Lower bounds from spin-reflection positivity for a cuboctahedron in the attractive Hubbard model

The 12 sites have one orbital each, and the 24 bonds are 1–2–3, 4–5, 6–7, 8–9–10, 11–12, 1–3, 1–4, 1–5, 2–6, 2–8, 3–9, 3–10, 4–6, 4–7, 5–10, 5–12, 6–8, 7–11, 7–12, 8–11, 9–11 and 10–12. The Hamiltonian is H = −t Σ hᵢⱼ + U Σ nᵢ↑nᵢ↓, where hᵢⱼ = Σσ (c†ᵢσ cⱼσ + h.c.) hops along a bond. Here t = 1 and U = −8, so energies are in units of t.

E(N) is the lowest energy of this finite lattice model with N electrons. We certify E(4) and its even neighbours.

Bounds are rounded outwards (lower ones down, upper ones up), unless marked ≈. Differences and percentages come from the printed numbers, and errors marked < are rounded up.

Every multiplet of 4 electrons has a state with two of each spin. Its amplitudes form a 66×66 matrix W, indexed by the up and down occupations a and b. H acts as L(W) = TW + WT + D∘W, where T is the one-body operator for two spinless fermions, ∘ multiplies entries and D(a, b) = −8a·b. So D is minus a Gram matrix.

Replacing a Hermitian W by |W| can't raise that term and changes no other, so some lowest state has W₀ ⪰ 0 (Lieb). If W ≻ 0 and L(W) ⪰ eW, then E(4) tr(W₀W) = tr(W₀L(W)) ≥ e tr(W₀W). This matrix form of Barta's bound needs only 66×66 factorizations for 4,356 amplitudes. The one-electron levels are −4, −2 (three times), 0 (three times) and 2 (five times). W = 1 has L(W) = 2T − 16, so the lowest two give e ≈ 2×(−6.000) − 16 = −28.000. The best determinant found gives −18.38401 and a converged Lanczos vector −20.21383. Errors below are measured from the latter, as shares of the correlation energy between the two, 1.82982.

The matrix exp(−βT) is a number-projected BCS state, and multiplying its entries by exp(−gD), a Gutzwiller factor, keeps it positive. With tr W² = 1 and δ = 10⁻⁷ added to the diagonal, the largest e and the Rayleigh quotient bracket E(4) (a dash is below −100):

β | g = 0 | g = 0.05 | g = 0.1 | g = 0.2 | g = 0.3
0.1 | [−24.2, −18.4] | [−25.2, −17.7] | [−26.0, −17.2] | [−27.1, −16.5] | [−27.6, −16.2]
0.2 | [−21.7, −19.71] | [−23.1, −19.0] | [−24.3, −18.3] | [−26.1, −17.1] | [−27.1, −16.5]
0.3 | [−27.4, −19.90] | [−21.6, −19.80] | [−23.0, −19.1] | [−25.2, −17.6] | [−26.6, −16.7]
0.5 | [−66, −18.9] | [−25.5, −20.02] | [−21.14, −19.97] | [−23.9, −18.4] | [−25.8, −17.2]
1 | [–, −16.9] | [−38, −19.0] | [−24.4, −20.02] | [−22.4, −19.29] | [−24.9, −17.7]
2 | [–, −16.1] | [−47, −18.2] | [−31, −19.68] | [−23.1, −19.45] | [−24.6, −17.9]

The best lower bound here, at β = 0.5 and g = 0.1, errs by 51%, and the best upper bound, at β = 0.5 and g = 0.05, by 11%. Lanczos vectors grown from W = 1 needn't be positive, so δ is tuned for their lower bounds.

steps | least eigenvalue of W | δ | E(4) ≥ | error | E(4) ≤ | error
4 | 0.03 | 0.03 | −21.14 | 51% | −20.063 | 8.2%
8 | 0.02 | 0.003 | −20.52 | 17% | −20.2105 | 0.18%
12 | 0.02 | 3×10⁻⁴ | −20.235 | 1.2% | −20.21381 | 0.0011%
16 | 0.02 | 10⁻⁵ | −20.21430 | 0.026% | −20.21383 | <0.0006%

After 31 Lanczos steps, W's eigenvalues begin 0.420, 0.420, 0.420, 0.195 and 0.195. With δ = 10⁻⁷ it proves −20.21384 ≤ E(4) ≤ −20.21383, in 0.02 s. Other sectors go the same way.

N | size of W | free electrons | E(N) ≥ | E(N) ≤ | E(N) − E(N − 2)
2 | 12 | −8.000 | −10.4722 | −10.4721 | –
4 | 66 | −12.000 | −20.2139 | −20.2138 | [−9.7418, −9.7416]
6 | 220 | −16.000 | −29.5096 | −29.5095 | [−9.2958, −9.2956]
8 | 495 | −20.000 | −38.4211 | −38.4210 | [−8.9116, −8.9114]

So at N = 4 the next pair costs 0.4458 to 0.4462 more than the last, against 0.000 for free electrons.